Slowest relaxation of a stirred mixture of 3 species

N particles react by
2A ⇌ 2B, k = 1 forward, 4 back
A + B ⇌ 2C, k = 2 forward, 1 back
at rates k·nn′/N, or k·n(n − 1)/N for like reactants. Bound the master equation's least nonzero decay rate Δ, over all compositions, as N → ∞.

All bounds are rounded outwards (lower ones down, upper ones up). The percentage width comes from the printed bounds.

Write dp/dt = −Hp/N. Detailed balance holds at A:B:C = 2:1:2, so H is similar to a sum of positive terms hᵢⱼ, one for each pair of particles. Two particles: H = [[2,−8], [−2,8]] on AA,BB; H = [[2,−2], [−2,2]] on AB,CC; and H = 0 on any other pair. So a pair term has norm 10.

Upper bounds. The fractions obey a′ = −2a² − 2ab + 8b² + c², b′ = 2a² − 2ab − 8b² + c², c′ = 4ab − 2c². Near an equilibrium, linear observables are eigenfunctions up to an error of order 1/√N, so each nonzero eigenvalue x of the linearized dynamics is at least Δ. Its matrix is minus the Jacobian. For example, by composition A:B:C,
2:1:2 has [[10,−12,−4], [−6,20,−4], [−4,−8,8]]/5, x(5x² − 38x + 64) = 0, so Δ ≤ (19 − √41)/5 ≤ 2.5194.

Lower bounds. H² sums products of pair terms that coincide (≥ 0), share one particle (T) or are disjoint (R ≥ 0). If T + tR ≥ κH for n particles and some fixed t, averaging over the n-subsets of N particles gives T + tR(n − 3)/(N − 3) ≥ κH(N − 2)/(n − 2). For large N the left side is at most H², so Δ ≥ κ/(n − 2). For n = 3, κ is the least generalized eigenvalue away from the zero mode. On the classes of connected states on which H acts:
AAA,ABB,BCC: H = [[6,−8,0], [−6,12,−2], [0,−4,2]], T = [[24,−64,16], [−48,104,−20], [24,−40,4]], κ² − 6κ − 24 = 0, κ = 3 − √33
AAB,ACC,BBB: H = [[6,−2,−24], [−4,2,0], [−2,0,24]], T = [[56,−8,−480], [−16,4,96], [−40,4,384]], κ² − 18κ + 24 = 0, κ = 9 − √57
AAC,BBC: H = [[2,−8], [−2,8]], T = [[0,0], [0,0]], κ = 0
ABC,CCC: H = [[2,−6], [−2,6]], T = [[8,−24], [−8,24]], κ = 4
That proves nothing.
For n = 4, t = 1, κ is the least generalized eigenvalue away from the zero mode. On the classes of connected states on which H acts:
AAAA,AABB,ABCC,BBBB,CCCC: H = [[12,−8,0,0,0], [−12,18,−2,−48,0], [0,−8,4,0,−12], [0,−2,0,48,0], [0,0,−2,0,12]], T + R = [[120,−160,16,384,0], [−240,400,−36,−2688,24], [96,−144,40,384,−144], [24,−112,4,1920,0], [0,16,−24,0,120]], κ⁴ − 66κ³ + 1160κ² − 5680κ − 3136 = 0, κ = −0.4997
AAAB,AACC,ABBB,BBCC: H = [[12,−2,−24,0], [−6,4,0,−8], [−6,0,30,−2], [0,−2,−6,10]], T + R = [[216,−24,−768,64], [−72,16,192,−32], [−192,16,792,−72], [48,−8,−216,40]], (κ − 4)(7κ² − 208κ + 400) = 0, κ = (104 − 4√501)/7
AAAC,ABBC,BCCC: H = [[6,−8,0], [−6,12,−6], [0,−4,6]], T + R = [[24,−64,48], [−48,120,−84], [24,−56,36]], κ² − 10κ − 8 = 0, κ = 5 − √33
AABC,ACCC,BBBC: H = [[6,−6,−24], [−4,6,0], [−2,0,24]], T + R = [[72,−48,−480], [−32,36,96], [−40,12,384]], κ² − 22κ + 88 = 0, κ = 11 − √33
That proves nothing.

Lower bounds on Δ as n grows. Knabe's version uses only the n-particle gap ε and the pair term's norm, and the other columns are κ/(n − 2):
n | largest matrix | gap ε of H ≥ | Knabe (ε − 10)/(n − 2) | t = 0 | t = 1 | t = 100 | seconds
3 | 3 | 3.071 | none | fails (≈ −2.7) | fails (≈ −2.7) | fails (≈ −2.7) | 0.01
4 | 5 | 5.157 | none | fails (≈ −1.3) | fails (≈ −0.37) | fails (≈ −0.37) | 0.01
5 | 6 | 7.842 | none | fails (≈ −0.32) | 0.541 | 1.67 | 0.03
7 | 10 | 13.14 | 0.628 | 0.577 | 1.429 | 2.34 | 0.03
10 | 18 | 21.38 | 1.4225 | 0.959 | 2.00 | 2.500 | 0.04
15 | 36 | 34.3 | 1.86 | 1.21 | 2.25 | 2.5155 | 0.05
25 | 91 | 59.58 | 2.15 | 1.33 | 2.38 | 2.5174 | 0.1

So 2.5174 ≤ Δ ≤ 2.5194, a width of 0.079% of the upper bound. A worst state (uncertified) at n = 25, t = 100 has mean composition 40:19:41%, against 40:20:40% for the best equilibrium above.